Ising model on the spinel cation lattice, with J₁, J₂, J₃, Y and h

The infinite spinel cation lattice has sites (1,1,−3), (3,−1,−1) of type A and (0,0,0), (2,2,0), (2,0,2), (0,2,2) of type B, repeated with periods (4,4,0), (4,0,4) and (0,4,4), with metric R² = x² + y² + z². Each site has a spin σ = ±1, and H = Σ J σᵢσⱼ + Σ Y σᵢσⱼσₖσₗ − Σ h σᵢ, counting each pair once, with couplings labelled by symmetry class. Y acts on every image of the regular tetrahedron (0,0,0), (2,2,0), (2,0,2), (0,2,2) (1/3 per site).

class | R² | example | pairs per site
1 | 8 | (0,0,0) to (2,2,0), B–B | 2
2 | 11 | (−3,1,1) to (0,0,0), A–B | 4
3 | 12 | (−1,3,−1) to (−3,1,1), A–A | 2/3

Bound the ground-state energy per site, E₀, for (J₁, J₂, J₃, Y, h) = (3, −3, −3, 1, 1), (6, 3, 3, −2, 12) and (6, 1, 1, −1, 1).

With spatial averages M = ⟨σ⟩, C = ⟨σᵢσⱼ⟩ and U = ⟨σᵢσⱼσₖσₗ⟩, the energy per site is E = 2J₁C₁ + 4J₂C₂ + (2/3)J₃C₃ + (1/3)YU − (1/3)hM_A − (2/3)hM_B. An inequality that holds in every state of a small cluster can be averaged over all the cluster's symmetry images. That makes it a linear constraint on these moments in any configuration, periodic or not. Below, a, b, c, … are the values on a cluster's sites, in order, and brackets give the classes of their pairs. Each step adds a constraint that the last optimum violates, and minimizes E again. The steps were picked from a wider search, with the final certificate known.

For (3, −3, −3, 1, 1), E = −(1/3)M_A − (2/3)M_B + 6C₁ − 12C₂ − 2C₃ + (1/3)U. Term by term, E ≥ −64/3 at the moments (M_A, M_B, C₁, C₂, C₃, U) = (1, 1, −1, 1, 1, −1).
On the pair a (0,0,0), b (2,2,0) [types BB; in class 1], L₁ = ⟨(1−a)(1−b)⟩ = 1 − 2M_B + C₁ ≥ 0. It was −2 at the last optimum; now linear programming gives E ≥ −62/3 at (1, 0, −1, 1, 1, −1).
On (0,0,0), (−3,1,1) [types BA; in class 2], L₂ = ⟨(1+a)(1−b)⟩ = 1 − M_A + M_B − C₂ ≥ 0. It was −1; now E ≥ −61/3 at (0, 0, −1, 1, 1, −1).
On the triangle a (0,0,0), b (−3,1,1), c (0,2,2) [types BAB; ac in class 1; ab, bc in 2], ⟨(a−b+c)²⟩ = 3 + 2C₁ − 4C₂ ≥ 1, as the sum is odd, so L₃ = 1 + C₁ − 2C₂ ≥ 0. It was −2; now E ≥ −28/3 at (1, 1, 1, 1, 1, −1).
On the regular tetrahedron a (0,0,0), b (2,2,0), c (2,0,2), d (0,2,2) [types BBBB], add these lines, whose means follow the arrows:
  −(ab + ac + ad + bc + bd + cd) → −6C₁
  3abcd → 3U
Over 2⁴ states the least sum is −3, so L₄ = 1 − 2C₁ + U ≥ 0. It was −2; now E ≥ −9 at (1, 1/2, 0, 1/2, 1, −1).
The certificate is E + 9 = (1/3)L₁ + 6L₃ + (1/6)L₄ + (1/3)(1 − M_A) + 2(1 − C₃) + (1/6)(1 + U), in which no term is negative. From above, a search of periodic cells suggests σ = −1 only where x − y − z ≡ 4 mod 8 (6-site cell). Per cell 6 of 12, 6 of 24 and 0 of 4 pairs are antiparallel, which matches the optimum, so E₀ = −9.
Relative to the ordering energy (a uniformly random configuration’s energy minus this one’s), 9, the gap went 137%, 130%, 126%, 3.7%, 0, and dropping one constraint reopens it to 3.7% (L₁), 126% (L₃) or 3.7% (L₄). For general couplings the multipliers are h/3 on L₁, −2J₂ on L₃, (h − 6J₁ − 6J₂)/6 on L₄, h/3 on (1 − M_A), −2J₃/3 on (1 − C₃) and (6J₁ + 6J₂ + 2Y − h)/6 on (1 + U). Varying Y alone, the proof holds for Y ≥ 1/2. Below 1/2 the structure is beaten by σ = +1 everywhere, with moments (1, 1, 1, 1, 1, 1).

For (6, 3, 3, −2, 12), E = −4M_A − 8M_B + 12C₁ + 12C₂ + 2C₃ − (2/3)U. With L₁ to L₄, E ≥ −92/3 at (1, 0, −1, −1, −1, 1).
On the sites of L₂, L₅ = ⟨(1−a)(1−b)⟩ = 1 − M_A − M_B + C₂ ≥ 0. It was −1; now E ≥ −80/3 at (0, 0, −1, −1, −1, 1).
On the sites of L₃, (a+b+c)² ≥ 1 gives L₆ = 1 + C₁ + 2C₂ ≥ 0. It was −2; now E ≥ −56/3 at (1, 0, −1, 0, −1, 1).
On (0,0,0), (2,2,0), (2,0,2) [types BBB; all pairs in class 1], (a+b+c)² ≥ 1 gives L₇ = 1 + 3C₁ ≥ 0. It was −2; now E ≥ −44/3 at (1/3, 1/3, −1/3, −1/3, −1, 1).
On (−1,3,−1), (0,0,0), (−3,1,1) [types ABA; ab, bc in 2; ac in 3], (a+b+c)² ≥ 1 gives L₈ = 1 + 2C₂ + C₃ ≥ 0. It was −2/3; now E ≥ −40/3 at (1/3, 1/3, −1/3, −1/3, −1/3, 1).
On the tetrahedron a (3,−1,−1), b (0,0,0), c (1,−3,1), d (2,0,2) [types ABAB; bd in 1; ab, ad, bc, cd in 2; ac in 3], ⟨(a+b+c+d−1)²⟩ = 5 − 4M_A − 4M_B + 2C₁ + 8C₂ + 2C₃ ≥ 1, so L₉ = 2 − 2M_A − 2M_B + C₁ + 4C₂ + C₃ ≥ 0. It was −4/3; now E ≥ −32/3 at (1/3, 1/3, −1/3, −1/3, 1, 1).
On the regular tetrahedron a (0,0,0), b (2,2,0), c (2,0,2), d (0,2,2) [types BBBB; all pairs in class 1], ⟨(a+b+c+d−1)²⟩ = 5 − 8M_B + 12C₁ ≥ 1, so L₁₀ = 1 − 2M_B + 3C₁ ≥ 0. It was −2/3; now E ≥ −28/3 at (2/3, 0, −1/3, −1/3, 1, 1).
On the tetrahedron a (3,−1,−1), b (0,0,0), c (2,2,0), d (2,0,2) [types ABBB; bc, bd, cd in 1; ab, ac, ad in 2], ⟨(a+b+c+d−1)²⟩ = 5 − 2M_A − 6M_B + 6C₁ + 6C₂ ≥ 1, so L₁₁ = 2 − M_A − 3M_B + 3C₁ + 3C₂ ≥ 0. It was −2/3, but (0, 0, −1/3, −1/3, −1/3, 1) still reaches −28/3.
On a (−2,0,−2), b (−1,3,−1), c (−2,−2,0), d (0,0,0), e (2,2,0), f (−3,1,1), g (2,0,2), k (0,2,2), l (−1,−1,3) [types BABBBABBA], add:
  −(b + f + l) → −3M_A
  −(a + c + k) − 2d → −5M_B
  2(ac + ad + cd + dk) + de + dg + eg + ek + gk → 13C₁
  2(bd + dl) + ab + af + be + bk + cf + cl + df + gl + kl → 13C₂
  bf + fl → 2C₃
  al + bc − (ef + fg) → 0, in a further class 5, with R² = 27
  −degk → −U
Over 2⁹ states the least sum is −9, so L₁₂ = 9 − 3M_A − 5M_B + 13C₁ + 13C₂ + 2C₃ − U ≥ 0. It was −4/3; now E ≥ −26/3 at (1/2, 0, −1/3, −1/6, 0, 1).
The certificate is E + 26/3 = L₉ + L₁₀ + (1/2)L₁₁ + (1/2)L₁₂ + (1/6)(1 − U). Take σ = −1 only at (3,−1,−1), (−2,−2,0), (0,0,0), (0,2,2), (−2,4,2), (3,3,3), (2,−2,4), (4,0,4), (0,−2,6), (−2,0,6), with periods (8,0,0), (0,8,0), (4,4,8) (24-site cell). Per cell 32 of 48, 56 of 96 and 8 of 16 pairs are antiparallel, which matches the optimum, so E₀ = −26/3.
Relative to the ordering energy, 26/3, the gap went 254%, 208%, 115%, 69%, 54%, 23%, 7.7%, 7.7%, 0, and dropping one constraint reopens it to 14% (L₉), 7.7% (L₁₀), 4.6% (L₁₁) or 7.7% (L₁₂). The simpler choice of σ = −1 only at (2,0,−6), (3,−1,−1), (−2,−2,0), (0,0,0), (5,1,1), (−6,0,2), (0,2,2), (0,0,8), with periods (4,0,4), (0,8,0), (−4,4,8) (18-site cell) has moments (1/3, 0, −1/3, −2/9, 1/3, 1), so the certificate's nonzero terms are L₉ = 4/9 and L₁₂ = 4/9, and it lies 4/9 + (1/2)·(4/9) = 2/3 above the lower bound.

For (6, 1, 1, −1, 1), E = −(1/3)M_A − (2/3)M_B + 12C₁ + 4C₂ + (2/3)C₃ − (1/3)U. With L₁ to L₁₂, E ≥ −155/27 at (−4/9, 0, −1/3, −1/3, −1/3, 1).
On a (−1,3,−1), b (0,0,0), c (2,2,0), d (−3,1,1), e (2,0,2), f (0,2,2) [types ABBABB], add:
  bc + bf + cf → 3C₁
  2(ab + ac + af) + bd + df → 8C₂
  2ad → 2C₃
  cd − de → 0, in class 5
  −bcef → −U
Over 2⁶ states the least sum is −4, so L₁₃ = 4 + 3C₁ + 8C₂ + 2C₃ − U ≥ 0. It was −4/3; now E ≥ −49/9 at (0, 0, −1/3, −1/3, −1/3, −1/3).
On a (1,1,−3), b (0,−2,−2), c (−2,0,−2), d (3,−1,−1), e (−1,3,−1), f (−2,−2,0), g (0,0,0), k (2,2,0), l (1,−3,1), m (−3,1,1), o (2,0,2), p (0,2,2), r (−1,−1,3) [types ABBAABBBAABBA], add:
  −4(a + d + e + l + m + r) → −24M_A
  −4(b + c + f + k + o + p) − 16g → −40M_B
  7(bg + cg + fg + gk + go + gp) + 3(bc + bf + cf + ko + kp + op) → 60C₁
  8(ag + dg + eg + gl + gm + gr) + 4(ab + ac + ak + bd + bl + ce + cm + dk + do + ek + ep + fl + fm + fr + lo + mp + or + pr) → 120C₂
  4(ad + ae + dl + em + lr + mr) → 24C₃
  −(bcfg + gkop) → −2U
Over 2¹³ states the least sum is −54, so L₁₄ = 27 − 12M_A − 20M_B + 30C₁ + 60C₂ + 12C₃ − U ≥ 0. It was −20/3, but (0, 0, −1/3, −1/3, 1/3, 1) still reaches −49/9.
On a (2,−2,−4), b (4,0,−4), c (5,−3,−3), d (1,1,−3), e (2,−4,−2), f (0,−2,−2), g (6,0,−2), k (4,2,−2), l (3,−1,−1), m (4,−4,0), o (6,−2,0), p (0,0,0), r (2,2,0), s (1,−3,1), t (5,1,1), u (4,−2,2), v (2,0,2) [types BBAABBBBABBBBAABB], add:
  −2(c + d + s + t) − 8l → −16M_A
  −3(a + b + e + f + g + k + m + o + p + r + u + v) → −36M_B
  9(ae + af + bg + bk + ef + gk + mo + mu + ou + pr + pv + rv) + 6(ab + em + fp + go + kr + uv) → 144C₁
  9(al + bl + el + fl + gl + kl + lm + lo + lp + lr + lu + lv) + 6(ac + ad + bc + bd + ce + cg + cm + co + df + dk + dp + dr + es + fs + gt + kt + ms + ot + ps + rt + su + sv + tu + tv) → 252C₂
  10(cl + dl + ls + lt) → 40C₃
Over 2¹⁷ states the least sum is −112, so L₁₅ = 28 − 4M_A − 9M_B + 36C₁ + 63C₂ + 10C₃ ≥ 0. It was −5/3; now E ≥ −1496/279 at (73/93, −14/31, −1/3, −28/93, 19/93, 1).
On the sites of L₁₀, ⟨(a+b+c+d+1)²⟩ = 5 + 8M_B + 12C₁ ≥ 1, so L₁₆ = 1 + 2M_B + 3C₁ ≥ 0. It was −28/31; now E ≥ −916/171 at (5/57, 0, −1/3, −14/57, −1/57, 1).
The certificate is E + 916/171 = (278/171)L₁₀ + (1/114)L₁₃ + (7/684)L₁₄ + (1/19)L₁₅ + (31/19)L₁₆ + (215/684)(1 − U). Take σ = −1 only at (3,3,−5), (1,1,−3), (−2,0,−2), (6,0,−2), (0,6,−2), (3,−1,−1), (3,7,−1), (2,−6,0), (−2,−2,0), (−8,0,0), (8,0,0), (2,2,0), (4,4,0), (−2,6,0), (6,6,0), (2,10,0), (1,−3,1), (9,5,1), (4,−2,2), (−6,0,2), (0,2,2), (−1,−1,3), (−5,3,3), (3,3,3), (4,0,4), (−2,0,6), (0,2,10), with periods (4,4,8), (−4,8,4), (8,8,−8) (54-site cell). Per cell 72 of 108, 132 of 216 and 18 of 36 pairs are antiparallel, and the moments are (0, 0, −1/3, −2/9, 0, 1), so −916/171 ≤ E₀ ≤ −47/9. The gap, (1/114)·(2/9) + (7/684)·(8/3) + (1/19)·2 = 23/171, comes from L₁₃ = 2/9, L₁₄ = 8/3 and L₁₅ = 2. The search did not close it.
Relative to the ordering energy, 47/9, the gap went 9.9%, 4.3%, 4.3%, 2.7%, 2.6%, and dropping one constraint widens it to 2.7% (L₁₃), 2.7% (L₁₄), 4.3% (L₁₅) or 2.7% (L₁₆). Dropping just L₁₀ costs nothing. The simpler choice of σ = −1 only at (3,−1,−1), (−2,−2,0), (0,0,0), (0,2,2), (−2,4,2), (3,3,3), (2,−2,4), (4,0,4), (0,−2,6), (−2,0,6), with periods (8,0,0), (0,8,0), (4,4,8) (24-site cell) has moments (1/2, 0, −1/3, −1/6, 0, 1), so the certificate's nonzero terms are L₁₃ = 2/3 and L₁₅ = 7/2, and it lies (1/114)·(2/3) + (1/19)·(7/2) = 65/342 above the lower bound.

The searches whose results were kept took 2 s.